Gap between bands −2 and −1 in the continuum model of graphene twisted by 1.25°

Write wave vectors in the basis of two unit moiré reciprocal vectors, the second 60° anticlockwise of the first, so that G has integer entries and K = (1/3, 1/3). In one valley and in meV, layer 1 has 375 σ·p with p = k + G + K, and layer 2 has 375 σ·p with p = k + G − K. Tunnelling from 2 to 1 is T = Σ (80 + 110 σ·n) exp(iq·r), over q = (−1/3, −1/3), (2/3, −1/3), (−1/3, 2/3), where n is q's direction turned anticlockwise by 90°. Number the bands in order as …, −1, 1, …, continuing from the bare cones. Bound Δ = min E₋₁(k) − max E₋₂(k).

Bounds, including those on ‖W‖ and |k| below, are rounded outwards (lower ones down, upper ones up). Percentages and bounds on Δ come from the printed numbers.

T is 80 times one sum of three phases on its diagonal, and 110 times two others off it, and the three sums' squared sizes add up to 9. So W, which is all of H but the kinetic term, has ‖W‖ ≤ 3√(80² + 110²) ≤ 409.

H has no lowest level, so a truncated matrix A gives no bound by itself. In the window |E| < 160, and for |k| ≤ 0.578, an omitted wave keeps a margin d = 375(|G ± K| − 0.578) − 409 − 160. If every d is positive, the omitted block of H − E has an inverse between ±1/d, even while W is being switched on. So by the Schur complement, with N states kept, bands −2 and −1 lie between levels N/2 − 1 and N/2 of A − R and the same levels of A + R, where R = Σ W|p⟩⟨p|W/d over the omitted states. A bound counts only if it falls inside the window. Where a coarse search puts the edges:

states | least d | E₋₂ at (1/9, −1/18), in A | certified | E₋₁ at Γ, in A | certified
24 | 375(√(7/3) − 0.578) − 569 ≈ −213 | −61.88 | no bound | −20.57 | no bound
48 | 375(√(13/3) − 0.578) − 569 ≈ −5 | −60.55 | no bound | −19.70 | no bound
108 | 375(√(25/3) − 0.578) − 569 ≈ 297 | −60.474 | [−60.482, −60.466] | −19.721 | [−19.731, −19.711]

In A, E₋₂ is too low with 24 or 48 states, and E₋₁ is too low with 24 states and too high with 48 states. Threefold rotations leave 1/3 of the zone, a polygon with corners Γ = (0, 0), M′ = (1/2, −1/2), M = (0, 1/2), K′ = (2/3, −1/3) and K = (1/3, 1/3).

k | bare cones | E₋₂ | E₋₁
Γ | −217, −217 | [−62.2, −62.1] | [−19.8, −19.7]
M′ | −108, −108 | [−130.1, −129.8] | [−6.4, −6.2]
K | −217, 0 | [−131.7, −131.3] | [−0.2, 0.1]
K′ | −217, 0 | [−131.7, −131.3] | [−0.2, 0.1]

A is affine in k. On a triangle, the top Ritz value of A + R in the centre's states up to band −2 is convex, and so greatest at a corner. Six triangles give E₋₂ ≤ −22.1:

corners | top Ritz value there
Γ, M, (1/6, 1/6) | −26.9, −124.4, −87.8
Γ, (1/3, −1/6), K | −22.1, −58.9, −113.8
Γ, M′, (1/3, −1/6) | −26.9, −124.4, −87.8
(1/6, 1/6), M, K | −90.6, −123.9, −123.5
(1/3, −1/6), M′, K′ | −90.6, −123.9, −123.5
(1/3, −1/6), K′, K | −77.2, −114.5, −94.8

For E₋₁, add to A − R a large multiple of the projector on the centre's states up to band −2. By its rank, the least eigenvalue is still at most the level that bounds E₋₁. That is concave, and so least at a corner. Six triangles give E₋₁ ≥ −43.7:

corners | least eigenvalue there
Γ, M, (1/6, 1/6) | −43.7, −20.2, −9.0
Γ, (1/4, −1/4), (1/3, −1/6) | −37.3, −8.9, −10.1
Γ, K′, K | −42.1, −35.1, −35.1
(1/6, 1/6), M, K | −11.6, −13.4, −8.2
(1/4, −1/4), M′, (1/3, −1/6) | −7.5, −12.3, −10.8
(1/3, −1/6), M′, K′ | −11.6, −13.4, −8.2

Conversely, E₋₂ ≥ −57.671 at (5/64, 0), found by the bisection below, and E₋₁ ≤ −19.711 at Γ, so Δ ≤ 37.960. The slack is the distance to that, as a share of its size. Now bisect the worst cell repeatedly, each half keeping its parent's bound if that is better.

triangles | max E₋₂ ≤ | min E₋₁ ≥ | Δ ≥ | slack | time
6 + 6 | −22.1 | −43.7 | −21.6 | 157% | 0.3 s
24 + 24 | −56.5 | −24.5 | 32.0 | 16% | 1.2 s
100 + 100 | −57.648 | −19.731 | 37.917 | 0.11% | 4.9 s

So 37.917 ≤ Δ ≤ 37.960 meV. Discarding the cells whose bounds rule them out puts the maximum within 0.033 of (5/64, 0) and the minimum within 0.019 of Γ, up to symmetry, so the gap is indirect.